One electron in LiHe₃⁸⁺, with neighbouring nuclei 1.2 bohr apart

Nuclei of charges 3, 2, 2 and 2 are fixed at the corners of a regular tetrahedron of edge 1.2 bohr. In atomic units and in the continuum, an electron has h = −∇²/2 − Σ Zₖ/rₖ. Bound its lowest level E.

Final and intermediate bounds are rounded outwards (lower ones down, upper ones up), with their coefficients rounded in the safe direction. Gaps come from the printed bounds.

1. The united atom. With kinetic shares 1/3, 2/9, 2/9, 2/9, h is an average of atoms of charge 9, so E ≥ −9²/2 = −40.5.

2. One function on each nucleus. With K = (κ² − ∇²)/2, each 1/rₖ is K/κ on e^(−κrₖ) and at most K/(2κ) on its K-orthogonal complement (Coulomb Sturmians). In K's inner product their normalized overlap is S = (1 + κd)e^(−κd) at distance d. So h's nth level is at least −κ²/2 if Σ Zₖ + λₙ ≤ 2κ, where λₙ is the nth largest eigenvalue of SₖₗZₗ.
At κ = 6.01, S is at most 0.0061 (d = 1.2), and λ₁ is at most the largest row sum with the weights 1, 0.019, 0.019, 0.019:
nucleus 1: 3 + 0.114·0.0061 ≤ 3.001
nuclei 2, 3 and 4: 2 + (3.076·0.0061)/0.019 ≤ 2.988
As 9 + 3.001 ≤ 2·6.01, E ≥ −6.01²/2 ≥ −18.061.

3. A ball around each nucleus. For any vector field F, −∇² ≥ div F − F². Take F outward, of size Z(1 − x²) with x = r/a, in disjoint balls of radius a, and zero outside. In a ball that leaves the potential −W, with W ≤ Z²(1 − x²)²/2 + 2Zx/a + Σ Zₖ/(dₖ − ax), summed over the other nuclei at distances dₖ. That sum is convex, so it lies below its chord. The resulting quartic is convex for x ≥ 0.6, and below that x² − x⁴/2 ≥ 0.82x². Outside the balls the attraction is harmonic, so it peaks on a surface, where it's below W. Hence E ≥ −max W.
Nucleus 1, a = 0.6: the chord runs from 6/1.2 = 5 to 6/0.6 = 10, so
W ≤ 9.5 + 15x − 9x² + 9x⁴/2 ≤ max(9.5 + 0.6·15 − 0.36·7.38, 20) = 20.
Nuclei 2, 3 and 4, a = 0.6: the chord runs from 7/1.2 ≤ 5.834 to 7/0.6 ≤ 11.67, so
W ≤ 7.834 + 12.51x − 4x² + 2x⁴ ≤ max(7.834 + 0.6·12.51 − 0.36·3.28, 18.344) = 18.344.
So E ≥ −20.

4. A trial state. Put e^(−s) at nucleus 1, with s = 3r. Its kinetic energy is (1/2)·3², and its potential is 3·v(s), with v = 1/s − (1/s + 1)e^(−2s).
Charge 3 at the centre: v = 1.
Charge 6 at distance 1.2: s = 3.6 and v ≥ 0.27682.
So E ≤ (1/2)·3² − 3·(3 + 6·0.27682) ≤ −9.482.

Result: −18.061 ≤ E ≤ −9.482. Relative to the trial state's total binding, 9.482, the gaps are 327% (united atom), 90.5% (Sturmians) and 111% (balls). A Gaussian basis gives −9.966 (uncertified), 8.095 above the lower bound and 0.484 below the upper. The nuclei repel by 30/1.2 = 25, so the total is at least 6.939, above the −9/2 of separated nuclei.

Second case. Nuclei of charges 3, 2, 2 and 2 are fixed at the corners of a regular tetrahedron of edge 1.65 bohr.

1. The united atom. As in the last case.

2. One function on each nucleus.
At κ = 6.01, S is at most 0.0006 (d = 1.65), and λ₁ is at most the largest row sum with the weights 1, 0.01, 0.01, 0.01:
nucleus 1: 3 + 0.06·0.0006 ≤ 3.001
nuclei 2, 3 and 4: 2 + (3.04·0.0006)/0.01 ≤ 2.183
As 9 + 3.001 ≤ 2·6.01, E ≥ −6.01²/2 ≥ −18.061.

3. A ball around each nucleus.
Nucleus 1, a = 0.825: the chord runs from 6/1.65 ≤ 3.637 to 6/0.825 ≤ 7.273, so
W ≤ 8.137 + 10.91x − 9x² + 9x⁴/2 ≤ max(8.137 + 0.6·10.91 − 0.36·7.38, 14.547) = 14.547.
Nuclei 2, 3 and 4, a = 0.825: the chord runs from 7/1.65 ≤ 4.243 to 7/0.825 ≤ 8.485, so
W ≤ 6.243 + 9.091x − 4x² + 2x⁴ ≤ max(6.243 + 0.6·9.091 − 0.36·3.28, 13.334) = 13.334.
So E ≥ −14.547.

4. A trial state. Put e^(−s) at nucleus 1, with s = 3r. Its kinetic energy is (1/2)·3², and its potential is 3·v(s), with v = 1/s − (1/s + 1)e^(−2s).
Charge 3 at the centre: v = 1.
Charge 6 at distance 1.65: s = 4.95 and v ≥ 0.20195.
So E ≤ (1/2)·3² − 3·(3 + 6·0.20195) ≤ −8.135.

Result: −14.547 ≤ E ≤ −8.135. Relative to the trial state's total binding, 8.135, the gaps are 398% (united atom), 122% (Sturmians) and 78.8% (balls). The nuclei repel by 30/1.65 ≥ 18.181, so the total is at least 3.634, above the −9/2 of separated nuclei.

Third case. Nuclei of charges 3, 2, 2 and 2 are fixed at the corners of a regular tetrahedron of edge 3 bohr.

1. The united atom. As in the last case.

2. A ball around each nucleus.
Nucleus 1, a = 1.5: the chord runs from 6/3 = 2 to 6/1.5 = 4, so
W ≤ 6.5 + 6x − 9x² + 9x⁴/2 ≤ max(6.5 + 6²/(4·7.38), 8) = 8.
Nuclei 2, 3 and 4, a = 1.5: the chord runs from 7/3 ≤ 2.334 to 7/1.5 ≤ 4.667, so
W ≤ 4.334 + 5.000x − 4x² + 2x⁴ ≤ max(4.334 + 0.6·5.000 − 0.36·3.28, 7.334) = 7.334.
So E ≥ −8.

3. A trial state. Put e^(−s) at nucleus 1, with s = 3r. Its kinetic energy is (1/2)·3², and its potential is 3·v(s), with v = 1/s − (1/s + 1)e^(−2s).
Charge 3 at the centre: v = 1.
Charge 6 at distance 3: s = 9 and v ≥ 0.11111.
So E ≤ (1/2)·3² − 3·(3 + 6·0.11111) ≤ −6.499.

Result: −8 ≤ E ≤ −6.499. Relative to the trial state's total binding, 6.499, the gaps are 523% (united atom) and 23.1% (balls). The nuclei repel by 30/3 = 10, so the total is at least 2, above the −9/2 of separated nuclei.